A band-filling lower bound for the infinite-U Hubbard model on the zigzag ladder at n = 1/4

Spin-½ electrons move on an infinite one-dimensional lattice, and the operators c are projected so that no site is doubly occupied. The bonds are of two types:
  α (first neighbours): j–(j+1), with t = −1
  β (second neighbours): j–(j+2), with t = −0.8
Each site has four bonds.

  H = −Σ_bonds t T_ij,

with T_ij = Σ_σ (c†_iσ c_jσ + h.c.) and n_i = n_i↑ + n_i↓. There are n = 1/4 electrons per site, and e is the ground-state energy per site. How well does Pauli's principle for the projected operators bound e?

Bounds are rounded outwards (lower ones down, upper ones up), and a tiny safety margin can shift even round values. Gaps come from the printed numbers.

All sites are equivalent, so a ground state averaged over lattice symmetries and spin rotations has ⟨n_iσ⟩ = 1/8. The projected operators obey {c_iσ, c†_jσ} = δ_ij (1 − n_i,−σ), so a level ε of the hopping matrix holds at most 7/8 of an electron of each spin. For any μ,
  e ≥ 0.25μ + 2 avg f(ε), with f = min(0, τ) and τ = (7/8)(ε − μ),
where avg is the mean over the levels.

The band is ε = 2 cos k + 1.6 cos 2k. Let w sum the products of t over the walks of j steps from the origin to each site. By j:
    1: −1 on (−1), (1); −0.8 on (−2), (2). Σw² = 3.28.
    2: 3.28 on (0); 1.6 on (−3), (−1), (1), (3); 1 on (−2), (2); 0.64 on (−4), (4). Σw² = 23.8176.
    3: −6.84 on (−1), (1); −6.336 on (−2), (2); −4.8 on (0); −2.92 on (−3), (3); −2.4 on (−4), (4); −1.92 on (−5), (5); −0.512 on (−6), (6). Σw² = 233.37088.
    4: 23.8176 on (0); 18.944 on (−1), (1); 15.744 on (−3), (3); 15.52 on (−2), (2); 10.3184 on (−4), (4); 5.248 on (−5), (5); 3.84 on (−6), (6); 2.048 on (−7), (7); 0.4096 on (−8), (8). Σw² ≈ 2568.8.
The moment M_j = avg ε^j is (−1)^j w at the start, and M_2j = Σw². These and longer walks give M_1 = 0, M_2 = 3.28, M_3 = 4.8, M_4 = 23.8176, M_5 = 62.72, M_6 = 233.37088, M_7 = 735.7056 and M_8 ≈ 2568.8. Numbers marked ≈ are rounded from exact fractions, which the later steps use.

A site's |t| add up to 3.6, so x = ε/3.6 lies in [−1, 1], and any polynomial p(x) ≤ f there gives a bound. It suffices that p ≤ 0 and p ≤ τ, which exact root isolation confirms. The mean of x^j is M_j/3.6^j, shown rounded where it is long.
  μ = −3.6: τ = 0.875ε + 3.15, p = −0.001, and −0.9 + 2(−0.001) gives e ≥ −0.9020.
  μ = −1.7: τ = 0.875ε + 1.4875, p = −1.286x⁴ + 1.604x³ − 0.069x² − 0.269x − 0.037, and −0.425 + 2(−0.037 − 0.069 × 41/162 + 1.604 × 25/243 − 1.286 × 0.141804) gives e ≥ −0.5687.
  μ = −1.7: τ = 0.875ε + 1.4875, p = −2.384x⁶ + 4.472x⁵ − 1.743x⁴ − 0.75x³ + 0.378x² + 0.031x − 0.019, and −0.425 + 2(−0.019 + 0.378 × 41/162 − 0.75 × 25/243 − 1.743 × 0.141804 + 4.472 × 0.103727 − 2.384 × 0.107209) gives e ≥ −0.5038.
For the last, with each entry rounded from its exact value:
ε | τ | f | p
−3.6 | −1.663 | −1.663 | −7.521
−2.7 | −0.875 | −0.875 | −1.550
−1.8 | −0.088 | −0.088 | −0.132
−0.9 | 0.700 | 0 | −0.003
0 | 1.488 | 0 | −0.019
0.9 | 2.275 | 0 | −0.002
1.8 | 3.063 | 0 | −0.009
2.7 | 3.850 | 0 | −0.014
3.6 | 4.638 | 0 | −0.015

Upper bounds come from trial states. Uncorrelated sites, filled at random, have energy 0. A Fermi sea with one fixed spin direction on each site (a net spin of 0.12 per site) gives e ≤ −0.4425. Matrix-product states of bond dimension 16, 40 and 100 give e ≤ −0.4370, −0.4404 and −0.4419. A gap is the distance from a lower bound to −0.4425, relative to the energy 0.4425 gained over the uncorrelated sites.

Higher degrees use longer walks:
highest degree allowed | μ | lower bound | gap | seconds
2 | −3.6 | −0.9020 | 104% | 0.2
4 | −1.7 | −0.5687 | 29% | 0.1
6 | −1.7 | −0.5038 | 14% | 0.2
8 | −1.74 | −0.4814 | 8.8% | 0.2
12 | −1.77 | −0.4716 | 6.6% | 0.2
16 | −1.79 | −0.4695 | 6.1% | 0.3
24 | −1.8 | −0.4691 | 6.0% | 0.8

Without the projection, the degree-24 bound on the free band is −0.4713, a gap of 6.5%.

Anderson's bound instead spreads one cell of H − μN over equivalent terms of an operator h on the sites 0 1 2 3 4 5, numbered from 1, and takes its lowest level over all particle numbers. The best weights, at μ = −1.91, round to
  h = 0.33(T_12 + T_56)/2 + 0.5(T_23 + T_45)/2 + 0.17 T_34 + 0.53(T_13 + T_46)/2 + 0.27(T_24 + T_35)/2 + 0.52(n_1 + n_6)/2 + 0.48(n_2 + n_5)/2 + 0.91(n_3 + n_4)/2.
With 0, 1, 2, … electrons the lowest levels are about 0.000, −0.002, −0.0001, 0.13, 0.28, 0.91, 1.91. The proved minimum gives e ≥ −0.0022 − 1.91 × 0.25 = −0.4797. A separate certificate, not shown, has less rounded coefficients, and its own minimum over all particle numbers gives −0.4782.
Below, n varies, and new upper bounds are from mean-field states.
n | no projection | degree 24 | cluster | upper bound
1/8 | −0.2400 | −0.2397 | −0.2391 | −0.2344
1/4 | −0.4713 | −0.4691 | −0.4782 | −0.4425
1/2 | −0.8898 | −0.8393 | −0.7660 | −0.7082
3/4 | −1.2144 | −0.9546 | −0.7521 | −0.7048
7/8 | −1.3336 | −0.7442 | −0.4501 | −0.4236
The cluster beats the degree-24 bound at n = 1/8, 1/2, 3/4 and 7/8.

Result: −0.4691 ≤ e ≤ −0.4425, a gap of 6.0%. The lower bound comes from band filling at degree 24, by a separate certificate that is not shown.